A particle in a polyiamond of 22 triangles

·· ·· ▲A ·· ·· ·· ··
▼B ▲C ▼D ▲E ▼F ·· ··
▲G ▼H ▲I ▼J ▲K ▼L ··
▼M ▲N ▼O ▲P ▼Q ▲R ▼S
▲T ▼U ·· ▼V ·· ·· ··

These equilateral triangles of side 1 are joined along their common edges. Bound the lowest eigenvalue λ₁ of the continuum −∇² with hard walls. Where is the particle?

Bounds are rounded outwards (lower ones down, upper ones up), and the tabulated levels μ are rounded down. Gaps come from the printed bounds.

The area is 11√3/2, so Faber–Krahn gives λ₁ ≥ 1.907. Along the three lattice directions, chord lengths ℓ are at most (4, 4, 4) in O; (4, 4, 3) in E, I, J, P and Q; (4, 3, 3) in C, D, H and K. Each chord costs at least π²/ℓ², |∇ψ|² is 2/3 of the three squared derivatives' sum, and no triangle, listed or not, has a smaller Σ1/ℓ² than the first, so λ₁ ≥ (2π²/3)(1/16 + 1/16 + 1/16) ≥ 1.233.

Crouzeix–Raviart functions are linear on each triangle and match only at edge midpoints. Their lowest level μ obeys μu = 16u − 4s, where s sums u over the other edges of an edge's two triangles. By Collatz–Wielandt, the largest s/u for any positive u on the 24 inner edges bounds μ from below:

edge | u | s | s/u ≤
AD | 26 | 43 + 47 = 90 | 3.462
BC | 27 | 43 + 51 = 94 | 3.482
CD | 43 | 26 + 27 + 51 + 47 = 151 | 3.512
CH | 51 | 27 + 43 + 40 + 69 = 179 | 3.510
DE | 47 | 26 + 43 + 32 + 63 = 164 | 3.490
EF | 32 | 47 + 63 = 110 | 3.438
EJ | 63 | 47 + 32 + 77 + 64 = 220 | 3.493
GH | 40 | 51 + 20 + 69 = 140 | 3.500
GM | 20 | 40 + 29 = 69 | 3.450
HI | 69 | 51 + 40 + 77 + 74 = 242 | 3.508
IJ | 77 | 63 + 69 + 74 + 64 = 270 | 3.507
IO | 74 | 69 + 77 + 54 + 60 = 260 | 3.514
JK | 64 | 63 + 77 + 33 + 51 = 224 | 3.500
KL | 33 | 64 + 51 = 115 | 3.485
KQ | 51 | 64 + 33 + 50 + 32 = 179 | 3.510
MN | 29 | 20 + 54 + 26 = 100 | 3.449
NO | 54 | 74 + 29 + 26 + 60 = 189 | 3.500
NU | 26 | 29 + 54 + 8 = 91 | 3.500
OP | 60 | 74 + 54 + 50 + 32 = 210 | 3.500
PQ | 50 | 51 + 60 + 32 + 32 = 175 | 3.500
PV | 32 | 60 + 50 = 110 | 3.438
QR | 32 | 51 + 50 + 10 = 111 | 3.469
RS | 10 | 32 | 3.200
TU | 8 | 26 | 3.250

So μ ≥ 16 − 4×130/37 = 72/37, from IO. Liu's bound 1/λ₁ ≤ 1/μ + (0.1893h)² allows for what such functions miss on triangles of side h. With h = 1 it gives λ₁ ≥ 1.819. From above, take a continuous piecewise linear ψ with these values on the lattice with h = 1/2, where dots lie on the wall:

             ·
           ·   ·
 ·   ·   ·   4   ·   ·   ·
   ·   4  10  10   5   ·
     ·  12  17  13   ·   ·   ·
   ·  11  19  20  13   5   ·
 ·   7  15  20  17  10   ·   ·   ·
   ·   8  12  13  10   4   1   ·
     ·   4   ·   5   ·   ·   ·
   ·   1   ·   ·   ·
 ·   ·   ·       ·

With Σψ² = 3534 and Σψψ′ = 8739 over neighbouring pairs, λ₁ ≤ 32(10602 − 8739)/(10602 + 8739) ≤ 3.083. On finer meshes, the same two methods give:

h | edges | μ | lower | upper | gap/upper | time
1/2 | 114 | 2.423 | 2.371 | 3.074 | 23% | 6 ms
1/4 | 492 | 2.586 | 2.571 | 2.824 | 9.0% | 10 ms
1/8 | 2040 | 2.650 | 2.646 | 2.743 | 3.5% | 30 ms
1/16 | 8304 | 2.6759 | 2.674 | 2.713 | 1.4% | 0.2 s (also bounding λ₂ to λ₅)

Given λ₂ ≥ 6.06 from the last mesh, Lehmann–Goerisch with 2913 quartic functions narrows this to 2.69356 ≤ λ₁ ≤ 2.69372.

From the largest down, the probabilities in the best trial state, and in brackets those of the Crouzeix–Raviart eigenvector at h = 1 (both uncertified), are I 20.5% (15.9%), J 14.0% (13.6%), O 12.8% (11.7%), H 11.1% (8.9%), K 6.0% (7.5%), P 5.7% (6.8%), E 5.5% (6.8%), C 4.9% (5.1%), Q 4.8% (5.8%), N 4.2% (4.2%), D 4.1% (4.5%), G 2.7% (1.9%) and the other ten together 3.7% (7.3%).